The quadrupole moment Θ_zz of HCCLi from density matrices under an energy cap

HCCLi is linear, in the order H–C–C′–Li along z. It has C–H = 1.08 Å, C–C′ = 1.23 Å and C′–Li = 1.88 Å. Ĥ is the Coulomb Hamiltonian of 10 electrons (6 more are frozen) in 9 orbitals: 4σ² 5σ² 6σ² 1π⁴ of Hartree–Fock (RHF) in cc-pVDZ, and the span of their 4 most occupied MP2 natural virtuals. Its rounded integrals define a finite-basis problem, not the continuum one. Energies are in mEh, with totals counted from E(RHF) = −83.701 Eh. The Fock levels are 4σ −932 (47% on C), 5σ −655 (56% on C), 6σ −419 (75% on C′), 1π −318 (52% on C), 2π 378 (51% on C′), 7σ 592 and 8σ 857 (49% on C). Percentages are uncertified weights of orbitals on atoms and, below, of vectors in excitations i → a of the RHF determinant (only the largest are listed).

ψ is the lowest of 1436 ¹A₁ states (in C₂v), and A is the quadrupole moment Θ_zz, ½Σq(3z² − r²) over all charges q, about the centre of nuclear charge (in ea₀²). Operators are projected on these states. Enclose ⟨A⟩ in ψ by semidefinite programs over the 570 elements of the one- and two-electron density matrices, given the electron number N, the spin S and an upper bound U on the energy. Bounds are rounded outwards. Widths are taken from the printed bounds; other table entries, intermediate steps and diagnostics use unrounded values.

The one-electron matrix of A has the rounded eigenvalues −12.36, −4.23, −3.21 (×2), −2.69, −1.25, 0.21, 0.4 (×2), and the nuclei and frozen electrons add 45.88. Filling the unrounded ones from either end with 5 pairs gives A₋ = −5.6 ≤ A ≤ A₊ = 40.1. Shell by shell, RHF gives 45.877 (nuclei and frozen electrons) − 2×1.331 (4σ) − 2×8.960 (5σ) − 2×2.469 (6σ) − 4×0.745 (1π) ≈ 17.38. Every state has ⟨O†O⟩ ≥ 0 for O ~ aa (D), a†a† (Q) and a†a (G), and ⟨O†O + OO†⟩ ≥ 0 for aaa (T1) and a†aa (T2). For O ~ a†a that keep its spin and spatial symmetry, the eigenstate ψ also obeys 12 Brillouin equations ⟨[Ĥ, O]⟩ = 0 (B) and, being the lowest, stability, ⟨[O†, [Ĥ, O]]⟩ ≥ 0 (St). So ⟨A⟩ lies between the extremes of A over all density matrices that pass these tests and have ⟨Ĥ⟩ ≤ U; no gap is needed. With U = −115.38, from full CI, verified dual solutions give these intervals, whose widths are in units of 0.216, the distance from RHF's 17.378 to the uncertified true 17.162:
conditions | largest block | seconds | energy ≥ | ⟨A⟩ | width
D and occupations ≤ 2 | 21 | 0.99 | −4764 | [−2.9, 39.2] | 190
DQ | 21 | 1.1 | −797 | [6.9, 27.5] | 95
DQG | 33 | 2.6 | −133 | [15.5, 18.9] | 16
DQG + B | 33 | 2.1 | −133 | [16.72, 17.63] | 4.2
DQG + T1 + T2 | 245 | 97 | −116.18 | [16.81, 17.51] | 3.2
DQG + T1 + T2 + B | 245 | 91 | −116.18 | [17.08, 17.24] | 0.74

B removes 73% of the DQG width. It cannot raise the energy bound, since the relaxed set is closed under orbital rotations. T1 and T2 take the distance from that bound to U from 17.62 to 0.8, for which a square-root law predicts a width of 3.4×√(0.8/17.62) ≈ 0.72; it is 0.7. Keeping occupations between 0 and 2, DQG + B gives [16.6, 17.8] without D, [16.4, 18.0] without Q and [8.2, 25.5] without G.

On states of this N and S, with the squares O†O sorted by O's spin, the DQG certificates read, with rounded multipliers, A − 15.5 ⪰ 0.0457(U − Ĥ) + squares, whose mean in ψ includes 58% from singlet G, 16% from triplet G and 15% from singlet Q; and 18.9 − A ⪰ 0.0492(U − Ĥ) + squares, whose mean in ψ includes 56% from singlet G, 16% from triplet G and 12% from singlet Q. DQG's extreme one-electron density matrices (uncertified) differ most in:
element | of A | at the minimum | in ψ | at the maximum
5σ–8σ | 3.54 | −0.094 | 0.007 | 0.126
5σ–7σ | 1.51 | −0.080 | −0.006 | 0.063
1π–2π | 1.68 | −0.059 | 0.005 | 0.056
6σ–7σ | 1.59 | −0.079 | −0.022 | 0.022
The minimum has |⟨[Ĥ, O]⟩| = 280 for the rotation of 5σ into 8σ, and a violated doublet T2 condition, led by a†(1π) a(1π) a(2π). The maximum has |⟨[Ĥ, O]⟩| = 310 for the rotation of 5σ into 8σ, and a violated doublet T2 condition, led by a†(1π) a(1π) a(2π).

Looser caps give these intervals, beside the extremes over genuine states under the same cap:
cap U | all ¹A₁ states (uncertified) | DQG | DQG + B | DQG + B + St
none | – | [−5.6, 40.1] | [−4.3, 33.7] | [4.6, 31.7]
0 (RHF) | [13.2, 21.5] | [12.9, 21.9] | [15.6, 19.0] | [15.6, 19.0]
−106.9 (CISD) | [16.0, 18.3] | [15.2, 19.2] | [16.6, 17.8] | [16.6, 17.8]
−115.38 (full CI) | [17.128, 17.195] | [15.5, 18.9] | [16.72, 17.63] | [16.72, 17.63]

Under the RHF and CISD caps, DQG + B gives a narrower interval than perfect knowledge of which density matrices belong to states would. With no cap, B and St leave 59% of DQG's interval, and B alone 83%. The RHF value, 17.378, is first excluded by DQG + T1 + T2 + B, and that proves that correlation in this space lowers ⟨A⟩ by 0.13 to 0.30 ea₀². ⟨A⟩ is positive, as DQ is the first to prove.